A sum of squares for the Majorana–Hubbard model on an infinite stub chain

The γᵢ are Hermitian, with γᵢγⱼ + γⱼγᵢ = 2δᵢⱼ, and both fermion parities are allowed. A string is a Hermitian product such as iγ₁γ₂, and squares to 1. H is the sum of h over all shifts of the site numbers by multiples of 3. Enclose the ground-state energy per cell, e₀, for
  (a) h = −2iγ₁γ₂ − iγ₁γ₃ − 2iγ₃γ₄ + γ₁γ₂γ₃γ₄
  (b) h = 3iγ₁γ₂ + 2iγ₁γ₃ + 3iγ₃γ₄ − 2γ₁γ₂γ₃γ₄

Bounds are rounded outwards (lower ones down, upper ones up). Percentages come from the rounded numbers as printed.

(a) Giving each term its own lowest eigenvalue, e₀ ≥ −6. The aim is to write the energy as a constant plus squares A†A, whose means cannot be negative. H is unchanged by shifts. Average the ground state over them, and write ≃ between operators that then have equal means. Take
  A₁ = 10 − 6iγ₃γ₄ + 3γ₁γ₂γ₃γ₄ − 7iγ₄γ₅ − 3iγ₄γ₆
    A₁² = 203 − 120iγ₃γ₄ + 60γ₁γ₂γ₃γ₄ − 140iγ₄γ₅ − 60iγ₄γ₆ + 36iγ₁γ₂ ≃ 203 − 120iγ₃γ₄ + 60γ₁γ₂γ₃γ₄ − 104iγ₁γ₂ − 60iγ₁γ₃
Let W = A₁², and compare it with the energy term by term:
operator | coefficient in W | in 60h
iγ₁γ₂ | −104 | −120
iγ₁γ₃ | −60 | −60
iγ₃γ₄ | −120 | −120
γ₁γ₂γ₃γ₄ | 60 | 60
1 | 203 | 0
So 60h ≃ W − 203 − 16iγ₁γ₂. As ⟨W⟩ ≥ 0 and no string's mean exceeds 1 in size, e₀ ≥ (−203 − 16)/60 = −3.65.

For an upper bound, start from the uniform mixture with iγ₁γ₂ = 1, repeated every three sites. With c = cos θ and s = sin θ, U = exp(iθG/2) has U†PU = cP + i·sPG if P anticommutes with G. Apply U, with all its repeats, in turn for
  G = iγ₃γ₅, c₁ = 21/29, s₁ = 20/29
  G = iγ₂γ₃, c₂ = 24/25, s₂ = 7/25
Only products of the fixed strings have nonzero means in the starting state, so ⟨iγ₁γ₂⟩ = c₁c₂ = 504/725, ⟨iγ₁γ₃⟩ = c₁s₂ = 147/725, ⟨iγ₃γ₄⟩ = s₁c₂ = 96/145, ⟨γ₁γ₂γ₃γ₄⟩ = −c₁s₁ = −420/841. This gives ⟨h⟩ = −2·(504/725) − 147/725 − 2·(96/145) − 420/841 ≤ −3.4166.

Hence −3.65 ≤ e₀ ≤ −3.4166, a gap of 6.8% of the trial energy's depth below the spectrum's mean (at 0). A ring of 18 sites gives −3.463 (uncertified).

(b) Term by term, e₀ ≥ −10. Average as before. Take
  A₁ = 9 + 5iγ₁γ₂ + 12iγ₃γ₄ − 2γ₁γ₂γ₃γ₄ − 5γ₃γ₅ − 6γ₃γ₆ + iγ₁γ₂γ₃γ₅ + iγ₁γ₂γ₃γ₆
    A₁†A₁ = 317 + 116iγ₁γ₂ + 236iγ₃γ₄ − 156γ₁γ₂γ₃γ₄ + 116iγ₄γ₅ + 140iγ₄γ₆ + 4γ₁γ₂γ₄γ₅ ≃ 317 + 232iγ₁γ₂ + 236iγ₃γ₄ − 156γ₁γ₂γ₃γ₄ + 140iγ₁γ₃ + 4γ₁γ₂γ₄γ₅
Let W = A₁†A₁:
operator | in W | in 80h
iγ₁γ₂ | 232 | 240
iγ₁γ₃ | 140 | 160
iγ₃γ₄ | 236 | 240
γ₁γ₂γ₃γ₄ | −156 | −160
γ₁γ₂γ₄γ₅ | 4 | 0
1 | 317 | 0
So 80h ≃ W − 317 + 8iγ₁γ₂ + 20iγ₁γ₃ + 4iγ₃γ₄ − 4γ₁γ₂γ₃γ₄ − 4γ₁γ₂γ₄γ₅. Thus e₀ ≥ (−317 − 8 − 20 − 4 − 4 − 4)/80 = −4.4625.

For an upper bound, start from the uniform mixture with iγ₁γ₂ = −1, repeated every three sites. Apply U, with all its repeats, in turn for
  G = iγ₂γ₃, c₁ = 4/5, s₁ = 3/5
  G = iγ₃γ₅, c₂ = 12/13, s₂ = 5/13
Then ⟨iγ₁γ₂⟩ = −c₁c₂ = −48/65, ⟨iγ₁γ₃⟩ = −s₁c₂ = −36/65, ⟨iγ₃γ₄⟩ = −c₁s₂ = −4/13, ⟨γ₁γ₂γ₃γ₄⟩ = −c₁²c₂s₂ = −192/845. This gives ⟨h⟩ = 3·(−48/65) + 2·(−36/65) + 3·(−4/13) − 2·(−192/845) = −3204/845 ≤ −3.7917.

Hence −4.4625 ≤ e₀ ≤ −3.7917, a gap of 18% of the trial energy's depth below the spectrum's mean (at 0). A ring of 18 sites gives −3.900.